Two-mode Dicke model of 4 qubits

N = 4 qubits with Pauli matrices X, Y, Z couple to two untruncated modes through q = a + a†, q′ = b + b† and y = ΣXᵢ/√N. In units of a's quantum,
H = a†a + 2.25b†b + 2ΣZᵢ + 0.2qy + 0.3q′y.
Enclose the ground energy E over all spin sectors, and ⟨q²⟩.

Bounds and percentage ranges are rounded outwards (lower ends down, upper ends up). Gaps and percentage errors come from the printed numbers.

With |A|² = A†A, a†a = |a − a†|²/4 + q²/4 − 1/2, so the commuting coordinates x = (q, q′, y) have the potential xᵀKx/4, with K = [1, 0, 0.4; 0, 2.25, 0.6; 0.4, 0.6, 0]. The qubits' splitting is Δ = 4. If their total spin were an oscillator (Holstein–Primakoff), the squared frequencies would be the eigenvalues of diag(1, 2.25, 4)(K + diag(0, 0, 4)), so z³ − 22.0625z² + 98.1825z − 74.52 = 0 and z ≈ 0.955, 4.78, 16.3. The unrounded roots estimate E as (Σ√z − 7.25)/2 − 8 ≈ −8.022934. A product state with ⟨X⟩ = 0, and each mode in its best Gaussian state, gives E ≤ −8.000000. Ritz's method on 16605 permutation-symmetric states about it gives E ≤ −8.022852, a gain of C ≈ 0.0229.

From below, subtract |A|²/4 for one operator A on each mode and each qubit, as if the ground state were a Gaussian in x.
For a: A = (a − a†) + 0.986q − 0.01q′ + 0.081y. Its commutator leaves (0.986 − 1)/2 = −0.007.
For b: A = 1.5(b − b†) − 0.015q + 1.487q′ + 0.145y. Its commutator leaves (2.2305 − 2.25)/2 = −0.00975.
For a qubit: A = −icY + 2.005(X − y/√4) + (0.161q + 0.193q′ + 1.997y)/√4. Its own X has the weight 2.005 + (1.997 − 2.005)/4 = 2.003, so c = 4/2.003 ≈ 1.9970045 makes the commutator supply 2Z. In the sum over the group, Σ(X − y/√N)² = N − y² and its cross terms cancel, so the group costs 4(c² + 2.005²)/4 ≤ 8.008052.
Let W's rows be the linear forms in x that end each A. What is left of K is
K + diag(0, 0, 2.005²) − WᵀW = [0.001658, 0.001092, 0.000792; 0.001092, 0.001482, −0.000226; 0.000792, −0.000226, 0.00443].
That is positive semidefinite, with the nonzero pivots 0.0017, 7.6e-4, 0.0033, so E ≥ −0.007 − 0.00975 − 8.008052 = −8.024802.

With more digits, and with parts of W left out:
restriction | lower bound | gap/C | time
no x in the modes' A (adiabatic) | −9.626 | 70 | 10 ms
W diagonal | −8.537 | 22 | 10 ms
no q or q′ in the qubits' A | −8.082 | 2.6 | 10 ms
no y in the modes' A | −8.034 | 0.49 | 10 ms
no restriction | −8.022887 | 0.0015 | 10 ms
The oscillator estimate is too low by 0.20% to 0.36% of C.

Re-optimized squares give H + 0.01q² ≥ −8.012786 and H − 0.01q² ≥ −8.0332. Subtracting E ≤ −8.022852 and dividing shows 1.0066 ≤ ⟨q²⟩ ≤ 1.0348 in the ground state, where a's vacuum has 1.

With one thing changed, and C taken afresh in each row:
change | product state's energy (⟨X⟩ = 0) | oscillator estimate | E | gap/C
mode–qubit couplings × 0.25 | −8.0000000 | −8.0014020 | [−8.0014022, −8.0014017] | 3.6e-4
× 0.5 | −8.0000000 | −8.0056324 | [−8.0056299, −8.0056275] | 4.3e-4
× 0.75 | −8.000000 | −8.012766 | [−8.012752, −8.012740] | 9.4e-4
× 1.5 | −8.00000 | −8.05326 | [−8.05299, −8.05278] | 0.0040
× 2 | −8.00000 | −8.09946 | [−8.09842, −8.09765] | 0.0079
each N × 4 | −32.0000000 | −32.0229343 | [−32.0229228, −32.0229135] | 4.1e-4
each N × 20 | −160.0000000 | −160.0229343 | [−160.0229344, −160.0229301] | 1.9e-4